Making a bootstrap see the offset charge of a Cooper-pair box with Josephson energy −2 cos φ − 3 cos 2φ

An island has H = 4(n − g)² + V in units of e²/2C, with V = −2 cos φ − 3 cos 2φ and offset charge g = 0.4. The phase has period 2π, and n = −i d/dφ counts Cooper pairs, with no cut-off. Bound the ground energy E₀.

Bounds, including those on the charging energy, ε and the shift, are rounded outwards (lower ones down, upper ones up). Gaps and percentages come from the printed numbers.

The charging energy is 4n² − 3.2n + 0.64. With u = exp(iφ), n − g has the same commutators as n, so squares alone can't prove more than the ground energy at g = 0. But charges are integers, which makes P = n(n − 1) nonnegative.

Subtracting
  0.1n(n − 1)
leaves the charging energy 3.9n² − 3.1n + 0.64, which is at least 0.0239 for all real n. Its offset can only raise the energy, so E₀ ≥ 0.0239 + min ε, where ε is the local energy of any exp F under 3.9n² + V. Take
  F = 0.54 cos φ + 0.11 cos 2φ
  ∂F = −0.54 sin φ − 0.22 sin 2φ
  ε = −0.663 − 0.35732 cos φ − 0.71538 cos 2φ + 0.46332 cos 3φ + 0.09438 cos 4φ
A sum of squares proves ε ≥ −1.4, so E₀ ≥ −1.3761. With more harmonics,
  F = 0.65 cos φ + 0.13 cos 2φ − 0.02 cos 3φ
  ε = −0.962715 − 0.06326 cos φ + 0.003975 cos 2φ − 0.0429 cos 3φ − 0.02028 cos 4φ − 0.06084 cos 5φ + 0.00702 cos 6φ
Now ε ≥ −1.14, so E₀ ≥ −1.1161. On the charge states −1, 0, 1, 2,
  H = [7.84, −1, −1.5, 0; −1, 0.64, −1, −1.5; −1.5, −1, 1.44, −1; 0, −1.5, −1, 10.24],
and the vector (0.25, 1, 0.75, 0.21) gives E₀ ≤ −0.66.

Level L imposes ⟨O†O⟩ ≥ 0 on products of up to L of V's exponentials, or up to L − 1 and one charge, and ⟨O†PO⟩ ≥ 0 on products of up to L − 1. The duals are checked exactly. The gap is the distance to the best upper bound, relative to the shift E₀(g) − E₀(0) ≈ 0.189.

L | free moments | lower bound without P | with P | gap | seconds
1 | 8 | −1.37 | −1.37 | 3.1 | 0.02
2 | 20 | −0.9785 | −0.7975 | 0.048 | 0.03
3 | 32 | −0.977851 | −0.788453 | 2.8×10⁻⁴ | 0.08
4 | 44 | −0.97783959 | −0.78839935 | 3.2×10⁻⁷ | 0.2

A trial state with |n| ≤ 30 gives E₀ ≤ −0.78839929. At g = 0, the last bound without P and a similar trial state put E₀(0) in [−0.97783959, −0.97783956], so the shift lies in [0.18944021, 0.18944030]. At level 2 the heaviest term with P is about 1.9 O†PO, with O ≈ 1 − 0.3u − 0.2u⁻¹, rounded to tenths and without any smaller terms.

kept at level 3 (selected cases) | lower bound | part of the full gain
no P | −0.9779 | 0%
only ⟨P⟩ ≥ 0 | −0.9779 | 0%
⟨O†PO⟩ with up to one exponential | −0.7970 | 95.5%
everything | −0.7885 | 100%

The last optimum without P has ⟨n⟩ = g and ⟨n(n − 1)⟩ = 0.012, so ⟨P⟩ ≥ 0 by itself doesn't exclude it.

As the offset varies:

g | E₀, from level 3 and a trial state
0.1 | [−0.960213, −0.960188]
0.2 | [−0.911735, −0.911705]
0.3 | [−0.846527, −0.846471]
0.5 | [−0.764730, −0.764710]